Torsional levels of 2-methoxyfuran

Let φ be the O–C–O–C dihedral angle of 2-methoxyfuran (SMILES COc1ccco1). In cm⁻¹, on 2π-periodic functions,

H = −(d/dφ)F(d/dφ) + V, F = 1.32 − 0.01 cos φ + 0.07 cos 2φ,
V = 520 + 42 cos φ − 214 cos 2φ + 213 cos 3φ − 46 cos 4φ + 5 cos 5φ.

V was fitted to MP2/def2-TZVP energies along a relaxed scan (rms error 0.8 cm⁻¹), and F to the inverse reduced moment of inertia; the rounded numbers define H. Let E₀ < E₁ < … be the levels whose states are even in φ. Bound the ground level E₀ and the spacings above it, and find what they prove about the shape of 2-methoxyfuran. All claims are about this model, not about experiment.

Bounds, including derived ones, the tabulated min U and any figure marked "at least", are rounded outwards (lower ones down, upper ones up). Percentages come from the printed numbers.

Between 0° and 180°, V peaks at 0° (520.0) and 115° (849.4). The well at 48° has V = 440.643 and V″ = 770.711, so its harmonic quantum is √(2·1.30637·770.711) = 44.874 and its harmonic ground level 463.080. The well at 180° has V = 0.000 and V″ = 3676.00, so its harmonic quantum is √(2·1.40000·3676.00) = 101.453 and its harmonic ground level 50.727.

For any S(φ), Barta's inequality with exp S gives E₀ ≥ min U, where U = V − (FS′)′ − FS′². A cosine series S makes U a polynomial in cos φ, whose minimum is checked by Sturm's theorem.

S = −20.5 cos φ gives U ≈ 250.0 + 16.7 cos φ + 48.9 cos 2φ + 209.8 cos 3φ − 38.6 cos 4φ + 5.0 cos 5φ, with the minima 32.6 at 67° and 28.7 at 180°.

S = −21.6554 cos φ + 3.4723 cos 2φ gives a U with the minima 49.76268 at 124° and 49.76050 at 173°.

S = −20.7888534 cos φ + 3.8494599 cos 2φ + 0.07120558 cos 3φ gives a U with the minima 49.764176 at 164° and 49.764176 at 175°.

cosines in S | best min U found | distance to the upper bound 49.764186, relative to the zero-point energy 49.8 | time
1 | 28.7 | 42% | 80 ms
2 | 49.7604 | 0.0076% | 100 ms
3 | 49.764176 | 2.0×10⁻⁵% | 200 ms

Excited levels need another argument. Keep cos mφ for m ≤ M. Within the omitted waves H ≥ 1.24m², and only the first 5 of them couple back, so a finite matrix bounds every level from below. That floor passes E₃ only from m ≈ √(462.1/1.24) = 19.3. The upper ends are Ritz values, and the results after this table use M = 36. Rows that would repeat the one above are left out.

M | E₀ | E₃ | time
8 | [−19, 63] | [138, 503] | 8 ms
12 | [43.7, 51.1] | [264, 501] | 10 ms
16 | [49.65, 49.84] | [368, 463] | 10 ms
20 | [49.7626, 49.7657] | [462.064751, 462.064753] | 20 ms
24 | [49.764173, 49.764203] | [462.064752, 462.064753] | 20 ms
28 | [49.764185, 49.764186] | [462.064752, 462.064753] | 20 ms

In this table Barta's bound with 3 cosines is passed at M = 28. The lowest harmonic level, 50.727, is too high by at least 0.96.

With E₁ in [241.6950, 241.6951], the spacing E₁ − E₀ is 191.93 to 191.94. The same truncation works in the other sector, where the bounds are subtracted before rounding. Among sin mφ, the lowest level is 97.838 to 97.839 above E₀. E₀ is about 470.2 below the lowest peak, at 0°.

Which levels belong to the well at 48°? A Ritz vector's residual, over the certified distance to the neighbouring levels, bounds the error in any probability (Davis–Kahan), here by 0.0002. The weights from 0° to 115°, with its symmetric images, are:

level | energy | weight
E₀ | [49.764185, 49.764186] | ≤ 0.001
E₁ | [241.6950, 241.6951] | ≤ 0.001
E₂ | [417.9264, 417.9265] | ≤ 0.001
E₃ | [462.064752, 462.064753] | ≥ 0.999

So E₃ is the first of these levels to lie mostly in that range, and it is below the well's rim, 849.4. That conformer of 2-methoxyfuran is 412.30 to 412.31 cm⁻¹ above the ground level. Against the well at 180°, the minima alone would say 440.64, and the harmonic levels 412.35.

Gaps and ratios use the printed bounds unless stated. Intermediate decimals and uncertified values are each rounded from full precision.